A ladder of bounds on the lowest ¹Σ⁺, ³Σ⁺ and ³Π levels of BeLiH⁶⁺ (line with spacings R and 2R, R = 1 bohr)

Two electrons move in the continuum around fixed nuclei: Be, Li and H lie on a line in that order, with spacings R and 2R, where R = 1. In atomic units Ĥ = h₁ + h₂ + 1/r₁₂, with h = −∇²/2 − 4/r_Be − 3/r_Li − 1/r_H. Energies omit the nuclear repulsion, 12/1 + 3/2 + 4/3 ≈ 14.833. The point group is C∞v, of whose rotations about the z axis only multiples of 45° are used to sort the states. In each of the sectors ¹Σ⁺ (totally symmetric), ³Σ⁺ and ³Π (transforming like x), the levels are E₀ ≤ E₁ ≤ …, with each multiplet counted once. Enclose E₀.

Bounds are rounded outwards (lower ones and ρ down, upper ones up). Percentage gaps come from the printed numbers.

The simplest bound unites the centres. With the hydrogen-like g_A = −∇²/2 − 8/r_A, h = (1/2)g_Be + (3/8)g_Li + (1/8)g_H, so dropping the repulsion and filling each g's shells gives at least −64 for singlets (1s²) and −40 for triplets (1s 2s). The states of h below −2.44 are counted by the eigenvalues above 1 of its Birman–Schwinger kernel. Expanding that in 1518 Sturmians, with a bound on the rest, shows that eigenvalue number 15 is at most 0.953, so there are only 14: 6×σ + 3×π + δ. Gaussian orbitals |i⟩ approximate those, and 3×σ + 2×π more allow for correlation. Bounds on their residuals prove h ≥ Σ eᵢ|i⟩⟨i| − 2.44(1 − P), where P projects on all 21. These are the main ones used below, with their radius about the centre of charge, their mean inverse distance from each kind of centre (which shows where they sit) and their e:

orbital | √⟨r²⟩ | ⟨1/r_Be⟩ | ⟨1/r_Li⟩ | ⟨1/r_H⟩ | e
1σ | 0.797 | 3.75 | 1.21 | 0.35 | −11.508
2σ | 0.631 | 1.42 | 3.00 | 0.48 | −8.523
1π | 1.12 | 1.14 | 1.02 | 0.38 | −4.918
3σ | 1.58 | 0.97 | 0.80 | 0.42 | −4.165
4σ | 1.4 | 1.00 | 0.97 | 0.63 | −3.849
5σ | 1.7 | 0.84 | 0.96 | 0.48 | −3.505
2π | 1.6 | 0.80 | 0.82 | 0.44 | −3.247
3π | 2.3 | 0.58 | 0.58 | 0.34 | −2.557

¹Σ⁺ has 9·10/2 (σ⊗σ) + 5·6/2 (π⊗π) + 1·2/2 (δ⊗δ) = 61 configurations. ³Σ⁺ has 9·8/2 (σ⊗σ) + 5·4/2 (π⊗π) = 46 configurations. ³Π has 9·5 (σ⊗π) + 5·1 (π⊗δ) = 50 configurations. Without repulsion a configuration has its bare energy, the sum of its e. A state with an electron outside P is only known to lie above −11.508 − 2.44 = −13.948, a ceiling on every bound from these orbitals. Bazley's projection restores part of the repulsion: by Cauchy–Schwarz, 1/r₁₂ is at least the operator that is (Q r₁₂ Q)⁻¹ on a set Q of configurations and 0 elsewhere, so that replacement lowers every level.

Alone in Q, a configuration is lifted by 1/⟨r₁₂⟩, which is less than its true ⟨1/r₁₂⟩, while the others stay at their bare energies. The lowest few are:

sector | configuration | bare | ⟨r₁₂⟩ | bare + 1/⟨r₁₂⟩ | ⟨1/r₁₂⟩
¹Σ⁺ | (1σ)² | −11.508 − 11.508 = −23.016 | 0.6002 | −21.35 | 2.32
¹Σ⁺ | 1σ 2σ | −11.508 − 8.523 = −20.031 | 0.9085 | −18.93 | 1.54
¹Σ⁺ | (2σ)² | −8.523 − 8.523 = −17.046 | 0.7760 | −15.76 | 1.85
¹Σ⁺ | 1σ 3σ | −11.508 − 4.165 = −15.673 | 1.459 | −14.99 | 0.960
³Σ⁺ | 1σ 2σ | −11.508 − 8.523 = −20.031 | 1.099 | −19.12 | 1.02
³Σ⁺ | 1σ 3σ | −11.508 − 4.165 = −15.673 | 1.492 | −15.00 | 0.814
³Σ⁺ | 1σ 4σ | −11.508 − 3.849 = −15.357 | 1.600 | −14.73 | 0.791
³Σ⁺ | 1σ 5σ | −11.508 − 3.505 = −15.013 | 1.648 | −14.41 | 0.769
³Π | 1σ 1π | −11.508 − 4.918 = −16.426 | 1.162 | −15.57 | 1.01
³Π | 1σ 2π | −11.508 − 3.247 = −14.755 | 1.614 | −14.14 | 0.755
³Π | 1σ 3π | −11.508 − 2.557 = −14.065 | 2.212 | −13.61 | 0.558
³Π | 2σ 1π | −8.523 − 4.918 = −13.441 | 1.245 | −12.64 | 0.938

With Q made of all configurations of the lowest orbitals (10 s in all), each sector's first two levels are bounded as follows:

orbitals | size of Q in ¹Σ⁺ | E₀ ≥ | E₁ ≥ | size of Q in ³Σ⁺ | E₀ ≥ | E₁ ≥ | size of Q in ³Π | E₀ ≥ | E₁ ≥
1 | 1 | −21.350 | −20.031 | 0 | −20.031 | −15.673 | 0 | −16.426 | −14.755
2 | 3 | −21.285 | −18.811 | 1 | −19.122 | −15.673 | 0 | −16.426 | −14.755
4 | 4 | −21.277 | −18.810 | 1 | −19.122 | −15.673 | 2 | −15.565 | −14.755
5 | 7 | −21.254 | −18.802 | 3 | −19.107 | −15.357 | 3 | −15.558 | −14.755
7 | 16 | −21.232 | −18.766 | 10 | −19.093 | −14.999 | 5 | −15.557 | −14.755
14 | 28 | −21.224 | −18.744 | 18 | −19.085 | −14.990 | 21 | −15.524 | −14.115
17 | 39 | −21.159 | −18.722 | 27 | −19.074 | −14.965 | 32 | −15.504 | −14.068
21 | 61 | −21.079 | −18.624 | 46 | −19.042 | −14.950 | 50 | −15.478 | −14.066

For a normalized ψ of K symmetrized correlated Gaussians, λ = ⟨Ĥ⟩ is an upper bound and r = (Ĥ − λ)ψ is the residual. If λ < ρ ≤ E₁, then (Ĥ − E₀)(Ĥ − ρ) ≥ 0, which gives Temple's E₀ ≥ λ − ‖r‖²/(ρ − λ). Even with half its kinetic energy, h is certified to stay above −22. So with T the electrons' kinetic energy and any s > 0, Ĥ + c ≥ (T + s)/2 for c = 44 + s/2. Dividing the product by Ĥ + c discounts the residual's short wavelengths, and gives the weighted bound E₀ ≥ λ − μ(ρ + c)/(ρ − λ) for a certified μ ≥ 2⟨r|(T + s)⁻¹|r⟩. Both norms are rounded up far enough to cover the rounding of λ.

¹Σ⁺ has ρ = −18.624, s = 10 and c = 49:

K | λ | ‖r‖² | μ | Temple's bound | weighted bound | seconds
4 | −20.607 | 86.1 | 0.479 | −64.1 | −27.945 | 0.09
8 | −20.842 | 55.3 | 0.148 | −45.8 | −22.869 | 0.2
16 | −20.900 | 34.5 | 0.0370 | −36.1 | −21.394 | 0.4
32 | −20.9156 | 15.7 | 0.00488 | −27.77 | −20.9803 | 1
64 | −20.91738 | 6.12 | 0.000462 | −23.59 | −20.92350 | 2.5
128 | −20.917546 | 2.12 | 2.80×10⁻⁵ | −21.842 | −20.917917 | 8.0
256 | −20.9175556 | 1.02 | 3.48×10⁻⁶ | −21.363 | −20.9176017 | 27

In the last row ρ − λ = 2.2935556, so the weighted bound subtracts 3.48×10⁻⁶·30.376/2.2935556 ≤ 0.0000461.

³Σ⁺ has ρ = −14.95, s = 10 and c = 49:

K | λ | ‖r‖² | μ | Temple's bound | weighted bound | seconds
4 | −18.803 | 78.4 | 0.401 | −39.2 | −22.347 | 0.07
8 | −18.966 | 51.6 | 0.115 | −31.9 | −19.942 | 0.1
16 | −19.015 | 31.0 | 0.0254 | −26.65 | −19.228 | 0.3
32 | −19.0254 | 12.8 | 0.00345 | −22.17 | −19.0543 | 0.7
64 | −19.02678 | 4.27 | 0.000330 | −20.08 | −19.02954 | 2.1
128 | −19.026906 | 2.37 | 3.09×10⁻⁵ | −19.609 | −19.027165 | 7.2
256 | −19.0269161 | 0.874 | 4.49×10⁻⁶ | −19.242 | −19.0269537 | 26

In the last row ρ − λ = 4.0769161, so the weighted bound subtracts 4.49×10⁻⁶·34.05/4.0769161 ≤ 0.0000376.

³Π has ρ = −14.066, s = 10 and c = 49 (its Gaussians also reach ³Φ, which Bazley's bound puts above −13.948):

K | λ | ‖r‖² | μ | Temple's bound | weighted bound | seconds
4 | −15.261 | 47.7 | 0.231 | −55.2 | −22.014 | 0.1
8 | −15.402 | 33.1 | 0.0841 | −40.2 | −17.602 | 0.3
16 | −15.442 | 15.2 | 0.0203 | −26.5 | −15.958 | 0.7
32 | −15.4531 | 9.01 | 0.00375 | −21.95 | −15.5476 | 1.5
64 | −15.4546 | 4.57 | 0.000682 | −18.75 | −15.4718 | 3.7
128 | −15.45488 | 1.82 | 0.000138 | −16.77 | −15.45836 | 12
256 | −15.454925 | 1.55 | 3.79×10⁻⁵ | −16.58 | −15.455879 | 41

In the last row ρ − λ = 1.388925, so the weighted bound subtracts 3.79×10⁻⁵·34.934/1.388925 ≤ 0.000954.

Here are the lower bounds together. In brackets is each one's gap to the best upper bound, relative to the ionization energy (the ion's ground energy, from a separate trial function, less this level's upper bound: −11.507 + 20.917 = 9.410 for ¹Σ⁺, −11.507 + 19.026 = 7.519 for ³Σ⁺, −11.507 + 15.454 = 3.947 for ³Π).

method | ¹Σ⁺ | ³Σ⁺ | ³Π
united centres | −64 (458%) | −40 (279%) | −40 (622%)
bare | −23.016 (22%) | −20.031 (13%) | −16.426 (25%)
Bazley, one configuration | −21.350 (4.6%) | −19.122 (1.3%) | −15.566 (2.8%)
Bazley, 21 orbitals | −21.079 (1.7%) | −19.042 (0.20%) | −15.478 (0.58%)
Temple | −21.363 (4.7%) | −19.242 (2.9%) | −16.58 (29%)
weighted | −20.9176017 (0.00049%) | −19.0269537 (0.00050%) | −15.455879 (0.024%)
E₀ ∈ | [−20.9176017, −20.9175556] | [−19.0269537, −19.0269161] | [−15.455879, −15.454925]

³Σ⁺ − ¹Σ⁺ is in [1.8906019, 1.8906856], and the first row whose bound on ³Σ⁺ proves that order is "bare". ³Π − ¹Σ⁺ is in [5.4616766, 5.4626767], and the first row whose bound on ³Π proves that order is "bare". Adding at least 14.833 for the centres puts ¹Σ⁺ above −6.085, at least 7.512 above separated ground-state Be²⁺ + Li³⁺ + H⁺ (at most −(4 − 5/16)² ≤ −13.597, by a screened 1s² trial function). Adding at least 14.833 for the centres puts ³Σ⁺ above −4.194, at least 8.306 above separated ground-state Be³⁺ + Li²⁺ + H⁺ (−8 − 9/2 = −12.5). The lowest triplet is ³Σ⁺, as the same methods give ³Π ≥ −15.455879 and at least −13.948 in every other sector. The last trial functions have these means, which are not bounds (Σ runs over the electrons, and equivalent centres are averaged):

state | kinetic energy | r₁₂ | 1/r₁₂ | Σ1/r_Be | Σ1/r_Li | Σ1/r_H
¹Σ⁺ | 12.591 | 0.730 | 1.876 | 6.565 | 2.800 | 0.724
³Σ⁺ | 13.867 | 1.13 | 0.986 | 5.124 | 4.186 | 0.828
³Π | 9.901 | 1.27 | 0.924 | 4.729 | 2.209 | 0.737